Ground-state bootstrap of a loop of three Josephson junctions

Superconducting islands 1 and 2 and the ground, 0, are joined by the junctions 1–0 (area 2), 1–2 and 2–0. A junction of the default area, 1, has capacitance C and Josephson energy 10, in units of e²/2C. A further capacitance C joins each of 1–0 and 2–0. H = 4nᵀc⁻¹n + V, where c is the capacitance matrix in units of C, nⱼ = −i ∂/∂φⱼ counts Cooper pairs, with no cut-off, and
  V = −20 cos φ₁ − 10 cos φ₂ − 10 cos(φ₁ − φ₂).
Bound the ground energy E₀ on both sides.

Bounds, including derived ones, are rounded outwards (lower ones down, upper ones up). Gaps and growth factors come from the printed numbers.

Here c = [4, −1; −1, 3], so the charging energy is (12n₁² + 8n₁n₂ + 16n₂²)/11. The ground state is invariant under (φ₁, φ₂) → (−φ₁, −φ₂). For an angle θ, write i[H, θ] = 2κm with [θ, m] = i, and V′ = i[m, V]. The stationarity of m sin tθ is the recursion 2κt⟨m cos tθ m⟩ = ⟨V′ sin tθ⟩ − ½κt³⟨cos tθ⟩. For instance, at t = 1:
  θ = φ₁: κ = 12/11, m = (3n₁ + n₂)/3, V′ = (60 sin φ₁ + 10 sin φ₂ + 20 sin(φ₁ − φ₂))/3
    ⟨m cos θ m⟩ = (330 − 18⟨cos φ₁⟩ + 110⟨cos φ₂⟩ − 330⟨cos 2φ₁⟩ − 55⟨cos(φ₁ + φ₂)⟩ + 55⟨cos(φ₁ − φ₂)⟩ − 110⟨cos(2φ₁ − φ₂)⟩)/72
  θ = φ₁ − φ₂: κ = 20/11, m = 0.4n₁ − 0.6n₂, V′ = 8 sin φ₁ − 6 sin φ₂ + 10 sin(φ₁ − φ₂)
    ⟨m cos θ m⟩ = 1.375 + 0.825⟨cos φ₁⟩ + 1.1⟨cos φ₂⟩ − 0.25⟨cos(φ₁ − φ₂)⟩ − 1.1⟨cos(2φ₁ − φ₂)⟩ − 0.825⟨cos(φ₁ − 2φ₂)⟩ − 1.375⟨cos(2φ₁ − 2φ₂)⟩
  θ = φ₂: κ = 16/11, m = 0.25n₁ + n₂, V′ = 5 sin φ₁ + 10 sin φ₂ − 7.5 sin(φ₁ − φ₂)
    ⟨m cos θ m⟩ = (220 + 165⟨cos φ₁⟩ − 32⟨cos φ₂⟩ − 110⟨cos(φ₁ + φ₂)⟩ + 110⟨cos(φ₁ − φ₂)⟩ − 220⟨cos 2φ₂⟩ − 165⟨cos(φ₁ − 2φ₂)⟩)/128

For a real periodic F, H is the local energy ε = (H exp F)/exp F plus a positive form in the operators ∂ⱼ − ∂ⱼF. Take
  F = 2.7 cos φ₁ + 1.5 cos φ₂ + 1.1 cos(φ₁ − φ₂)
  ∂₁F = −2.7 sin φ₁ − 1.1 sin(φ₁ − φ₂)
  ∂₂F = −1.5 sin φ₂ + 1.1 sin(φ₁ − φ₂)
  ε = (−3692 − 10370 cos φ₁ − 5488 cos φ₂ + 2187 cos 2φ₁ + 810 cos(φ₁ + φ₂) − 5210 cos(φ₁ − φ₂) + 900 cos 2φ₂ + 1188 cos(2φ₁ − φ₂) + 990 cos(φ₁ − 2φ₂) + 605 cos(2φ₁ − 2φ₂))/550
A sum of squares proves ε ≥ −33.15, so E₀ ≥ −33.15. With more harmonics,
  F = 3.15 cos φ₁ + 1.7 cos φ₂ − 0.08 cos 2φ₁ + 1.8 cos(φ₁ − φ₂) − 0.18 cos(2φ₁ − φ₂) − 0.17 cos(φ₁ − 2φ₂)
  ε = (−584266 − 1019000 cos φ₁ − 594720 cos φ₂ + 290715 cos 2φ₁ + 113112 cos(φ₁ + φ₂) − 379940 cos(φ₁ − φ₂) + 126310 cos 2φ₂ − 30240 cos 3φ₁ − 5440 cos(2φ₁ + φ₂) + 189040 cos(2φ₁ − φ₂) − 544 cos(φ₁ + 2φ₂) + 132600 cos(φ₁ − 2φ₂) + 768 cos 4φ₁ − 68220 cos(3φ₁ − φ₂) + 139050 cos(2φ₁ − 2φ₂) − 40460 cos(φ₁ − 3φ₂) + 2880 cos(4φ₁ − φ₂) − 44816 cos(3φ₁ − 2φ₂) − 48960 cos(2φ₁ − 3φ₂) + 3888 cos(4φ₁ − 2φ₂) + 5508 cos(3φ₁ − 3φ₂) + 4335 cos(2φ₁ − 4φ₂))/55000
Now ε ≥ −32.97, so E₀ ≥ −32.97.

At level L, an operator O combines products of up to L of V's exponentials, and of up to L − 1 with one nⱼ. Every state has ⟨O†O⟩ ≥ 0, and the ground state is stationary and has ⟨O†[H, O]⟩ ≥ 0 too. The least and greatest ⟨H⟩ that they allow bound E₀, by exactly checked semidefinite duals. The gap is from the lower bound to the best trial energy, relative to the zero-point energy, E₀ − min V ≈ 7.18.

L | operators | lower, from ⟨O†O⟩ alone | lower | upper | gap | seconds
1 | 9 | −33.11 | −33.08 | none | 0.037 | 0.04
2 | 33 | −32.8199 | −32.81658 | −32.35 | 7.4×10⁻⁵ | 0.2
3 | 75 | −32.81622 | −32.8160553 | −32.8133 | 5.6×10⁻⁷ | 3

Trial states give E₀ ≤ −32.36 (a product state) and E₀ ≤ −32.8160513 (all |nⱼ| ≤ 15). With constraints left out at level 2:

restriction | lower | distance from the best trial energy grows by
no exponential multiplies an nⱼ | −32.844 | ×53
only multiples of one term's angle | −32.81681 | ×1.4
no product of two exponentials | −32.8218 | ×11
no new operator uses φ₁ | −32.8179 | ×3.5
no new operator uses φ₁ − φ₂ | −32.81698 | ×1.8

The constraints bound other means too. The last two columns are uncertified.

mean of | certified at level 2, with ⟨H⟩ ≤ the trial energy | an optimum of ⟨O†O⟩ ≥ 0 at level 1 | product state
cos φ₁ | [0.92599, 0.92604] | 0.93 | 0.93
cos(φ₁ − φ₂) | [0.88384, 0.88392] | 0.88 | 0.84
cos φ₂ | [0.89560, 0.89568] | 0.90 | 0.90
n₁² | [1.84631, 1.84674] | 1.72 | 1.76
n₁n₂ | [−0.53299, −0.53261] | −0.48 | 0 within 10⁻⁴
n₂² | [1.28701, 1.28776] | 1.16 | 1.22

O = −sin φ₁ − sin φ₂ + 0.3 sin(φ₁ − φ₂) has zero mean, ⟨O[H, O]⟩ ≤ 3.045 and ⟨O²⟩ ≥ 0.463, so E₁ − E₀ ≤ 6.577 (diagonalization gives 6.478). With a flux phase of π/2 on junction 1–2 instead, level 2 and a trial state put E₀ in [−28.54650, −28.54613], higher by at least 4.26. With a flux phase of π on junction 1–2 instead, level 2 and a trial state put E₀ in [−18.0717, −18.0659], higher by at least 14.7. The harmonic approximation min V + ½Σω, with min V ≈ −40 and ω ≈ 6.81, 7.92, gives −32.635, which is provably too high.